Choosing N-representability conditions beyond P, Q and G: 6 electrons in 6 orbitals of the cation C=C([CH2+])Cl with its C2–C3 bond stretched to 1.55 Å

The cation C₃H₄Cl⁺ (SMILES C=C([CH2+])Cl, with its heavy atoms numbered from the left), with its C2–C3 bond stretched from 1.39 to 1.55 Å. Bond lengths in Å: C1–C2 1.39; C1–H5 1.09. We keep 6 electrons in 6 atom-centred combinations of RHF/6-31G* orbitals, and freeze the other 32. They are 1 = sp(C1→H5), 2 = s(H5), 3 = p(C1), 4 = p(C2), 5 = p(C3), 6 = p(Cl).

H = Σ h_pq E_pq + ½ Σ (pq|rs)(E_pq E_rs − δ_qr E_ps), where E_pq = a_p†a_q + b_p†b_q, and a and b annihilate up and down electrons. Our bounds are for this finite model, defined by these rounded integrals, with h_pq = h_qp, (pq|rs) = (qp|rs) = (rs|pq) and all others zero. All energies are in millihartree.
h11 = −2397, h22 = −1948, h33 = −2182, h44 = −2074, h55 = −1468, h66 = −2003, h12 = −436, h34 = −108, h35 = 11, h36 = −2, h45 = −93, h46 = −88, h56 = 5
(11|11) = 820, (11|22) = 508, (11|33) = 615, (11|44) = 310, (11|55) = 186, (11|66) = 189, (22|22) = 830, (22|33) = 378, (22|44) = 226, (22|55) = 144, (22|66) = 177, (33|33) = 618, (33|44) = 327, (33|55) = 197, (33|66) = 186, (44|44) = 632, (44|55) = 303, (44|66) = 276, (55|55) = 614, (55|66) = 178, (66|66) = 538
(12|12) = 15, (13|13) = 67, (14|14) = 2, (23|23) = 4, (34|34) = 5, (45|45) = 4, (46|46) = 3
(11|12) = 6, (11|34) = −16, (11|35) = −4, (11|36) = 5, (11|45) = −2, (11|46) = −2, (22|12) = 27, (22|34) = −6, (22|35) = −2, (22|36) = 2, (22|45) = −2, (22|46) = 1, (33|12) = −11, (33|34) = −9, (33|35) = −3, (33|36) = 3, (33|45) = −2, (33|46) = −3, (44|12) = −5, (44|34) = −11, (44|35) = 2, (44|36) = 1, (44|45) = −10, (44|46) = −4, (44|56) = 1, (55|12) = −4, (55|34) = −1, (55|35) = −3, (55|45) = −9, (55|46) = −2, (55|56) = 3, (66|12) = 1, (66|34) = −2, (66|36) = 1, (66|45) = −2, (66|46) = 2, (66|56) = 1
(13|14) = −6, (13|15) = −1, (13|16) = 1, (13|23) = 2, (34|45) = 1

How cheaply can we bound the energy E of the lowest singlet to within 0.3? The variational 2-RDM (two-electron reduced density matrix) lower bound, or bootstrap, is a semidefinite program. Its unknowns are the one- and two-body moments (expectation values), and it minimizes ⟨H⟩ under conditions that the true state meets. The moments that it finds, the minimizer, need not be those of any state. They can be taken real, and averaged over spin rotations and the changes of orbitals' signs that leave H unchanged. We start with the sum rules ⟨N⟩ = 6, ⟨E_pq N⟩ = 6⟨E_pq⟩ and ⟨S²⟩ = 0, and with ⟨O†O⟩ ≥ 0 for every O that removes two electrons (the P condition), adds two (Q) or moves one (G). At each step we try further conditions, going on to larger ones, up to a limit, if none gains much. We shortlist them by their results, and from that list keep the cheapest that meets the target, or else the cheapest that gains at least half as much as the best.

For orbital 1, say, α1 = a1†a1, β1 = b1†b1, α1′ = 1 − α1, and S1 is its spin. A configuration lists the number of electrons in each orbital. The upper bound comes from a trial state, here the lowest singlet eigenvector, at −9095.640. Its main configurations, with their weights rounded down, are 111102 20.5%, 110112 10.5%, 201102 10.3%, 110202 10.2%, 111012 8.9%, 200112 6.9%. Numbers are computed in floating point unless they are called proved. Proved bounds are rounded outwards. Unproved energies and gains can be off by 1 in their last digit, as we round them so that they add up. Working uses the printed numbers, an expectation value given without working uses the unrounded moments, and a 0 may be a small number rounded.

Step 1. P, Q and G give −9098.789, which leaves a gap of 3.149. We show a few of the moments, rounded, in units of 10⁻⁴. We mostly pick ones that differ a lot from the trial state's, or that a test below depends on.
moment | meaning | trial state | minimizer
S1·S2 | spin correlation of sp(C1→H5) and s(H5) | −4216 | −4251
S1·S3 | spin correlation of sp(C1→H5) and p(C1) | 142 | 256
S1·S5 | spin correlation of sp(C1→H5) and p(C3) | −58 | −100
S2·S3 | spin correlation of s(H5) and p(C1) | −151 | −257
S4·S6 | spin correlation of p(C2) and p(Cl) | −278 | −320
E46 | an electron from p(Cl) to p(C2) | 2542 | 2605
E31² | a pair from sp(C1→H5) to p(C1) | −188 | −291
Against the trial state, the minimizer changes the terms of H that move no electrons by −5.34. Among the others, it saves most on moving an electron from p(Cl) to p(C2) (−1.13), then a pair from sp(C1→H5) to p(C1) (−0.69).

Erdahl's T1 condition is ⟨O†O + OO†⟩ ≥ 0 for any sum O of products of three annihilators. The three-body terms cancel. T2 is like T1, but for products of a creator followed by two annihilators. The negative eigenvalues of the whole T1 matrix, over spin orbitals, add up to −901 in those units, with most weight on products of the orbitals 123 (13%), 456 (8%), 345 (4%) and 134 (4%). Those of T2 add up to −3683, led by 4†12 (3%), 1†12 (3%), 2†12 (2%) and 3†45 (2%).

To find the numbered tests, we scan thousands of simple inequalities at the minimizer, and pick a few that it breaks, favouring short ones with a large estimated gain.

(1) X = α1 + α2 + β6′ − β4 − β5 takes integer values, so X(X − 1) ≥ 0.
⟨½X(X − 1)⟩ = ⟨β4 + β5 + α1α2 − α1β4 − α1β5 + α1β6′ − α2β4 − α2β5 + α2β6′ + β4β5 − β4β6′ − β5β6′⟩ = 5108 + 2104 + 1 − 3104 − 1316 + 200 − 2007 − 787 + 179 + 165 − 376 − 181 = −14, which is impossible. The trial state gives 6.3. Mixing in 14/20.3 ≈ 69% of the trial state would repair it, so alone it can close at most that much of the gap.

(2) This tests the spins and occupations of sp(C1→H5), s(H5) and p(C1) with the T2 operators u = b1†a1a2 and v = b3†a2a3, writing (u,v) for ⟨u†v + vu†⟩.
(u,u) = ⟨α1β1′α2 + α1′β1α2′⟩ = ⟨β1 − α1β1 + α1α2 − β1α2⟩ = 5947 − 3112 + 1 − 2834 = 2
(v,v) = ⟨α2α3β3′ + α2′α3′β3⟩ = ⟨β3 + α2α3 − α2β3 − α3β3⟩ = 3181 + 1266 − 1438 − 324 = 2685
(u,v) = ⟨a1†b3†b1a3⟩ = −170
For O = 18u + v, (O,O) = 324(2) + 2685 + 36(−170) = −2787, which is impossible. The trial state gives 1244.

Braces limit O to some orbitals. Three sets in braces give the orbitals for each of O's three factors. Doublet or quartet limits O to that spin.
A condition's cost is its number of Lagrange multipliers: one for an equation or inequality, and r(r + 1)/2 for each spin block with r rows, which makes 2034 for P, Q and G. Its least eigenvalue is that of its matrix at the current minimizer, in the moments' units, with a row for each distinct product of operators. Its gain is the rise in the bound when we add it and solve again.
To search for good orbitals for a type of condition, we estimate the gains of many choices, solve with up to three of the most promising, and list the best. Other candidates may just take the orbitals of a numbered test. In all we solve with 14 conditions, and list 7.
condition | cost | least eigenvalue | gain
(1) alone | 1 | – | 0.272
(2) with any coefficients | 3 | −9.7 | 0.258
T2 on {1,3}†{2}{1,3} | 46 | −9.7 | 0.258
quartet T1 on {1,3,4,5,6} | 55 | −17 | 0.455
T1 on {1,3}{1,2,4}{2,3,4} | 181 | −32 | 1.538
T1 on {1,2,3,5} | 220 | −33 | 1.568
quartet T2 on {1,3,4,5}†{1,3,5}{2,3,5} | 300 | −16 | 0.604
We keep T1 on {1,3}{1,2,4}{2,3,4}, and the gap falls to 1.611.

Step 2.
moment | meaning | trial state | minimizer
S1·S2 | spin correlation of sp(C1→H5) and s(H5) | −4216 | −4230
S1·S3 | spin correlation of sp(C1→H5) and p(C1) | 142 | 212
S2·S3 | spin correlation of s(H5) and p(C1) | −151 | −225
S2·S4 | spin correlation of s(H5) and p(C2) | 82 | 129
E46 | an electron from p(Cl) to p(C2) | 2542 | 2585

The negative eigenvalues of T1 add up to −476, led by 345 (12%), 126 (8%), 334 (6%) and 123 (6%). Those of T2 add up to −2265, led by 5†34 (4%), 3†34 (3%), 4†34 (3%) and 3†45 (3%).

(3) This tests the amplitude for moving two electrons from sp(C1→H5) and p(C2) to s(H5) and p(C3) with the T2 operators u = a4†a1a2, v = b4†a1b2 and w = b5†a1b1.
(u,u) = ⟨α1α2α4′ + α1′α2′α4⟩ = ⟨α4 + α1α2 − α1α4 − α2α4⟩ = 5102 + 0 − 3021 − 2082 = −1, which is already impossible
(v,v) = ⟨α1β2β4′ + α1′β2′β4⟩ = ⟨β4 + α1β2 − α1β4 − β2β4⟩ = 5102 + 2820 − 3101 − 2082 = 2739
(w,w) = ⟨α1β1β5′ + α1′β1′β5⟩ = ⟨β5 + α1β1 − α1β5 − β1β5⟩ = 2091 + 3113 − 1298 − 1242 = 2664
(u,v) = ⟨a2†b4†b2a4⟩ = −86
(u,w) = ⟨a2†b5†b1a4⟩ = −23
(v,w) = ⟨−b2†b5†b4b1⟩ = −1373
For O = 20u + v + w, (O,O) = 400(−1) + 2739 + 2664 + 40(−86) + 40(−23) + 2(−1373) = −2103, which is impossible. The trial state gives 3750. So alone it can close at most 2103/5853 ≈ 36% of the gap.

(4) X = α1 + α2 − α6′ takes integer values, so X(X − 1) ≥ 0.
⟨½X(X − 1)⟩ = ⟨α6′ + α1α2 − α1α6′ − α2α6′⟩ = 364 + 0 − 214 − 157 = −7, which is impossible. The trial state gives 2.9. So alone it can close at most 7/9.9 ≈ 71% of the gap.

We can ask that a few orbitals have a positive reduced density matrix, with only the electron numbers and spins that the other orbitals can complete. Its higher moments are new unknowns, shared with any other condition on those orbitals. A density matrix has a row for each allowed state. Higher moments are chosen to make the least eigenvalue as large as possible, even where kept conditions share them.
We solve with 14 conditions, and list 8.
condition | cost | least eigenvalue | gain
(3) alone | 1 | – | 0.029
(4) alone | 1 | – | 0.055
(3) with any coefficients | 6 | −5.7 | 0.037
quartet T1 on {1,3,4,5,6} | 55 | −8.1 | 0.157
quartet T2 on {1,3,4,5}†{1,3}{2,3} | 78 | −5.2 | 0.090
density matrix of {1,2,6} | 105 | −0.41 | 0.055
T1 on {3,4}{4,5}{3,5,6} | 130 | −20 | 0.459
T1 on {3,4,5,6} | 220 | −22 | 0.524
We keep T1 on {3,4}{4,5}{3,5,6}, and the gap falls to 1.152.

Step 3.
moment | meaning | trial state | minimizer
S1·S2 | spin correlation of sp(C1→H5) and s(H5) | −4216 | −4223
S1·S3 | spin correlation of sp(C1→H5) and p(C1) | 142 | 210
S2·S3 | spin correlation of s(H5) and p(C1) | −151 | −224
E46 | an electron from p(Cl) to p(C2) | 2542 | 2567
E31² | a pair from sp(C1→H5) to p(C1) | −188 | −239

The negative eigenvalues of T1 add up to −212, led by 123 (8%), 124 (7%), 134 (7%) and 234 (6%). Those of T2 add up to −1339, led by 2†12 (3%), 1†12 (3%), 5†34 (3%) and 3†34 (3%).

(5) This tests the amplitude for moving two electrons from sp(C1→H5) and p(C1) to s(H5) and p(C2) with the T2 operators u = b1†a1a2, v = b3†a2a3, w = b4†a1a3 and x = b5†a1a3.
(u,u) = ⟨α1β1′α2 + α1′β1α2′⟩ = ⟨β1 − α1β1 + α1α2 − β1α2⟩ = 5
(v,v) = ⟨α2α3β3′ + α2′α3′β3⟩ = ⟨β3 + α2α3 − α2β3 − α3β3⟩ = 2697
(w,w) = ⟨α1α3β4′ + α1′α3′β4⟩ = ⟨β4 + α1α3 − α1β4 − α3β4⟩ = 1899
(x,x) = ⟨α1α3β5′ + α1′α3′β5⟩ = ⟨β5 + α1α3 − α1β5 − α3β5⟩ = 1711
(u,v) = ⟨a1†b3†b1a3⟩ = −140
(u,w) = ⟨−a2†b4†b1a3⟩ = 67
(u,x) = ⟨−a2†b5†b1a3⟩ = 35
(v,w) = ⟨−a2†b4†b3a1⟩ = −1600
(v,x) = ⟨−a2†b5†b3a1⟩ = −985
(w,x) = ⟨b5†b4 − b5†b4α1 − b5†b4α3⟩ = −169
For O = 20u + 2v + w + x, (O,O) = 400(5) + 4(2697) + 1899 + 1711 + 80(−140) + 40(67) + 40(35) + 4(−1600) + 4(−985) + 2(−169) = −1400, which is impossible. The trial state gives 1317. So alone it can close at most 1400/2717 ≈ 52% of the gap.

We solve with 13 conditions, and list 7.
condition | cost | least eigenvalue | gain
(5) alone | 1 | – | 0.092
(5) with any coefficients | 10 | −4.0 | 0.105
T1 on {4,5,6} | 37 | −2.3 | 0.014
quartet T1 on {1,2,4,5,6} | 55 | −1.2 | 0.003
quartet T2 on {1,2,3,5}†{1,3}{2,3} | 78 | −5.3 | 0.161
T1 on {1}{1,2}{3,4,5,6} | 88 | −12 | 0.311
T1 on {3,4,5,6} | 220 | −4.2 | 0.065
The last addition has cut the gain of T1 on {3,4,5,6} from 0.524 to 0.065. We keep quartet T2 on {1,2,3,5}†{1,3}{2,3}, and the gap falls to 0.991.

Step 4.
moment | meaning | trial state | minimizer
S1·S3 | spin correlation of sp(C1→H5) and p(C1) | 142 | 201
S2·S3 | spin correlation of s(H5) and p(C1) | −151 | −212
S2·S4 | spin correlation of s(H5) and p(C2) | 82 | 132
E46 | an electron from p(Cl) to p(C2) | 2542 | 2562
E31² | a pair from sp(C1→H5) to p(C1) | −188 | −240
Against the trial state, the minimizer changes the terms of H that move no electrons by −1.57. Among the others, it saves most on moving an electron from p(Cl) to p(C2) (−0.36), then a pair from sp(C1→H5) to p(C1) (−0.34), then an electron from p(C1) to p(C2) (−0.12).

The negative eigenvalues of T1 add up to −313, led by 134 (9%), 234 (7%), 123 (6%) and 256 (6%). Those of T2 add up to −1507, led by 5†34 (3%), 3†34 (3%), 1†12 (3%) and 2†12 (3%).

We solve with 15 conditions, and list 6.
condition | cost | least eigenvalue | gain
quartet T2 on {1,3,4,5}†{1,3}{2,3} | 78 | −1.7 | 0.025
T1 on {1}{1,2}{3,4,5,6} | 88 | −8.8 | 0.219
density matrix of {1,2,3} | 105 | −0.70 | 0.328
quartet T1 | 210 | −5.9 | 0.016
T1 on {3,4,5,6} | 220 | −6.2 | 0.115
quartet T2 on {1,2,3,4,5,6}†{1,3,4}{2,3,4} | 666 | −7.2 | 0.216
The last addition has raised the gain of T1 on {3,4,5,6} from 0.065 to 0.115. We keep T1 on {1}{1,2}{3,4,5,6}, and the gap falls to 0.772.

Step 5.
moment | meaning | trial state | minimizer
S1·S3 | spin correlation of sp(C1→H5) and p(C1) | 142 | 166
S2·S3 | spin correlation of s(H5) and p(C1) | −151 | −175
S2·S4 | spin correlation of s(H5) and p(C2) | 82 | 104
E46 | an electron from p(Cl) to p(C2) | 2542 | 2560
E31² | a pair from sp(C1→H5) to p(C1) | −188 | −250

The negative eigenvalues of T1 add up to −201, led by 334 (8%), 134 (6%), 344 (5%) and 112 (5%). Those of T2 add up to −1090, led by 4†12 (3%), 5†34 (3%), 3†34 (3%) and 2†34 (3%).

We solve with 17 conditions, and list 9.
condition | cost | least eigenvalue | gain
density matrix of {1,2,3} | 105 | −0.24 | 0.146
quartet T2 on {1,2,3,4,5,6}†{1,3}{2,3} | 171 | −6.8 | 0.063
quartet T1 | 210 | −2.8 | 0.005
T1 on {3,4,5,6} | 220 | −4.6 | 0.081
T1 on {1,3,5}{2,3,5}{1,2,4,5} | 650 | −12 | 0.149
T1 on {1,3,4,5,6} | 875 | −7.2 | 0.197
T2 on {1,2,3,4,5,6}†{1,2}{1,2,3} | 1347 | −12 | 0.145
T1 on {3,4,5}{1,3,5,6}{2,3,4,5,6} | 1730 | −9.5 | 0.268
quartet T2 on {1,2,3,4,5,6}†{1,3,4,5}{2,3,4,5} | 1830 | −9.4 | 0.312
We keep T1 on {1,3,4,5,6}, and the gap falls to 0.575.

Step 6.
moment | meaning | trial state | minimizer
S1·S3 | spin correlation of sp(C1→H5) and p(C1) | 142 | 163
S2·S3 | spin correlation of s(H5) and p(C1) | −151 | −173
S2·S4 | spin correlation of s(H5) and p(C2) | 82 | 100
E46 | an electron from p(Cl) to p(C2) | 2542 | 2552
E31² | a pair from sp(C1→H5) to p(C1) | −188 | −226

The negative eigenvalues of T1 add up to −209, led by 134 (9%), 256 (9%), 234 (6%) and 156 (6%). Those of T2 add up to −955, led by 2†34 (3%), 2†12 (3%), 4†12 (3%) and 1†12 (3%).

Three-positivity is ⟨O†O⟩ ≥ 0 for every O with terms of degree one and three, with the three-body moments as new unknowns.
We solve with 11 conditions, and list 5.
condition | cost | least eigenvalue | gain
quartet T1 | 210 | −5.5 | 0.008
T1 on {1,2,3,4,5} | 875 | −6.5 | 0.101
three-positivity on {1,2,3} | 1094 | −4.1 | 0.112
quartet T2 on {1,2,3,4,5,6}†{1,3,4,5}{2,3,4,5} | 1830 | −7.5 | 0.236
T1 on {2,3,5}{1,2,4,5}{1,2,3,4,6} | 1901 | −11 | 0.181
We keep quartet T2 on {1,2,3,4,5,6}†{1,3,4,5}{2,3,4,5}, and the gap falls to 0.339.

Step 7.
moment | meaning | trial state | minimizer
S1·S3 | spin correlation of sp(C1→H5) and p(C1) | 142 | 154
S2·S3 | spin correlation of s(H5) and p(C1) | −151 | −164
S2·S4 | spin correlation of s(H5) and p(C2) | 82 | 89
E46 | an electron from p(Cl) to p(C2) | 2542 | 2553
E31² | a pair from sp(C1→H5) to p(C1) | −188 | −201
Against the trial state, the minimizer changes the terms of H that move no electrons by −0.68. Among the others, it saves most on moving an electron from p(Cl) to p(C2) (−0.21), then a pair from sp(C1→H5) to p(C1) (−0.09).

The negative eigenvalues of T1 add up to −87, led by 134 (11%), 256 (10%), 234 (8%) and 156 (7%). Those of T2 add up to −288, led by 2†34 (5%), 1†34 (3%), 3†34 (3%) and 2†12 (3%).

We solve with 9 conditions, and list 5.
condition | cost | least eigenvalue | gain
quartet T1 | 210 | −3.1 | 0.014
T1 on {1,2,3,5} | 220 | −0.40 | 0.002
quartet T2 on {2,3,4,5,6}†{1,4,6}{2,4,6} | 465 | −2.2 | 0.002
T1 on {2,3,5}{1,2,4,5}{1,2,3,4,6} | 1901 | −4.6 | 0.055
T1 on {1,2,4}{1,2,3,4,5}{1,2,3,5,6} | 1960 | −6.7 | 0.065
The last addition has raised the gain of quartet T1 from 0.008 to 0.014. We keep T1 on {2,3,5}{1,2,4,5}{1,2,3,4,6}, and the gap falls to 0.284.

T2′ extends T2 by letting each of its two squares add its own single annihilators, on any of the same orbitals, to O.
These seven additions cost 5083, and meet the target. Leaving out each addition in turn would lose 0.000, 0.000, 0.000, 0.000, 0.021, 0.110 and 0.055. So T1 on {1,3}{1,2,4}{2,3,4}, the costliest that the target can spare, could now be dropped, which would save 181 and leave a gap of 0.284. For comparison, P, Q and G would leave 0.359 with all of T1 at a cost of 2695, or 0.024 with all of T2′ at a cost of 30201.

For the conditions that we kept, the Lagrange multipliers write H as a constant plus terms with nonnegative expectation values (a sum-of-squares certificate, too long to print). Rounding them and the trial state, checking in exact arithmetic and rounding the result outwards proves −9095.924 ≤ E ≤ −9095.640.
Evaluating the certificate in the trial state shows where the remaining gap is, rounded so as to add up: 0.026 in P, 0.008 in Q, 0.152 in G, 0.011 in T1 on {1}{1,2}{3,4,5,6}, 0.014 in T1 on {1,3,4,5,6}, 0.040 in quartet T2 on {1,2,3,4,5,6}†{1,3,4,5}{2,3,4,5} and 0.033 in T1 on {2,3,5}{1,2,4,5}{1,2,3,4,6}. The other conditions have under 0.001 each.